Sums of squares for a spin-½ chain with YXY, XX, XZ, ZX and X terms

Each site n ∈ ℤ has a spin ½, with Pauli matrices Xₙ, Yₙ, Zₙ, and

H = Σₙ [YₙXₙ₊₁Yₙ₊₂ − 1.5 XₙXₙ₊₁ + 2 (XₙZₙ₊₁ + ZₙXₙ₊₁) + 0.25 Xₙ].

Bound the ground-state energy per site, e, by writing H as a constant plus squares.

Bounds are rounded outwards (lower ones down, upper ones up). Gaps come from the printed numbers.

Term by term, e ≥ −6.75. Anticommuting terms do better, with a term shared among its translates where that helps: (X₁Z₂ + X₂Z₃)² = 2 and (−1.5X₁X₂ + Z₁X₂ + Y₂X₃Y₄ + Z₂X₃)² = 5.25, which leaves 0.25X₁, so e ≥ −0.25 − √2 − √5.25 ≥ −3.956.

A square A†A has a nonnegative mean, and a Pauli string's lies in [−1, 1]. Write ≃ for equality once summed over translates.
A = 12 + 2X₂ − Z₂ − 5X₁X₂ + 6Z₁X₂ + 6Z₂X₃ + 3Y₂X₃Y₄ has A†A = 255 − 20X₁ + 24Z₁ + 48X₂ − 24Z₂ − 12X₃ − 120X₁X₂ + 144Z₁X₂ + 144Z₂X₃ + 72Y₂X₃Y₄ ≃ 255 + 16X₁ − 120X₁X₂ + 288Z₁X₂ + 72Y₁X₂Y₃.
B = 11 + 2X₃ − Z₃ + 6X₂Z₃ − 4X₃X₄ + 6X₃Z₄ + 3Y₁X₂Y₃ has B†B = 223 − 12X₂ + 44X₃ − 22Z₃ − 16X₄ + 24Z₄ + 132X₂Z₃ − 88X₃X₄ + 132X₃Z₄ + 66Y₁X₂Y₃ ≃ 223 + 16X₁ + 2Z₁ − 88X₁X₂ + 264X₁Z₂ + 66Y₁X₂Y₃.
The summand of H is then ≃ 0.00694 A†A + 0.00758 B†B − 3.46004 + 0.01768 X₁ − 0.01516 Z₁ − 0.00016 X₁X₂ − 0.00112 X₁Z₂ + 0.00128 Z₁X₂ + 0.00004 Y₁X₂Y₃, so e ≥ −3.49548, after subtracting the sizes of the leftover strings.

Matrix-product states of bond dimension χ give e ≤ −3.256 (χ = 2), −3.2674 (χ = 4) and −3.2675 (χ = 8 to 32). From its unrounded means, the best has ⟨A†A⟩ = 14.2 and ⟨B†B⟩ = 15.3. With their weights these contribute 0.099 + 0.116 = 0.215 to its excess of about 0.228 over −3.49548, and the leftover strings the rest. The best product state found has −3.0926, which puts the correlation energy at about 0.1749. Gaps to −3.2675 below are fractions of that.

A semidefinite program finds the best squares built from all strings, of limited length, in a window of sites, with leftover terms of H bounded by their size:

most factors | most sites spanned | window | strings | e ≥ | gap | time
1 | 1 | 4 | 13 | −5.283 | 12× | 0.02 s
1 | 1 | 12 | 37 | −5.282 | 12× | 0.04 s
2 | 2 | 4 | 40 | −3.343 | 43% | 0.03 s
2 | 2 | 10 | 112 | −3.304 | 21% | 0.5 s
2 | 3 | 6 | 100 | −3.286 | 11% | 0.3 s
3 | 3 | 4 | 112 | −3.329 | 35% | 0.2 s
3 | 3 | 6 | 208 | −3.2728 | 3.0% | 3 s
2 | 3 | 10 | 184 | −3.2758 | 4.7% | 3 s

So −3.2728 ≤ e ≤ −3.2675. The lower bound comes from the row (3, 3, 6), by a separate certificate that is not printed. The row (2, 3, 6) falls from −3.286 to −3.295 when the squares may not use Yₙ anywhere, −3.293 without Zₙ, −3.293 without Xₙ, −3.290 without YₙXₙ₊₁, −3.290 without XₙYₙ₊₁, −3.289 without XₙXₙ₊₁, −3.288 without the identity and −3.288 without XₙZₙ₊₁. Other strings, which it uses no more than these, were not tested.

uncertified mean | best row's optimum | trial state
YₙXₙ₊₁Yₙ₊₂ | −0.091 | −0.076
XₙXₙ₊₁ | 0.585 | 0.593
XₙZₙ₊₁ | −0.528 | −0.526
ZₙXₙ₊₁ | −0.528 | −0.526
Xₙ | −0.771 | −0.793
Zₙ | 0.500 | 0.518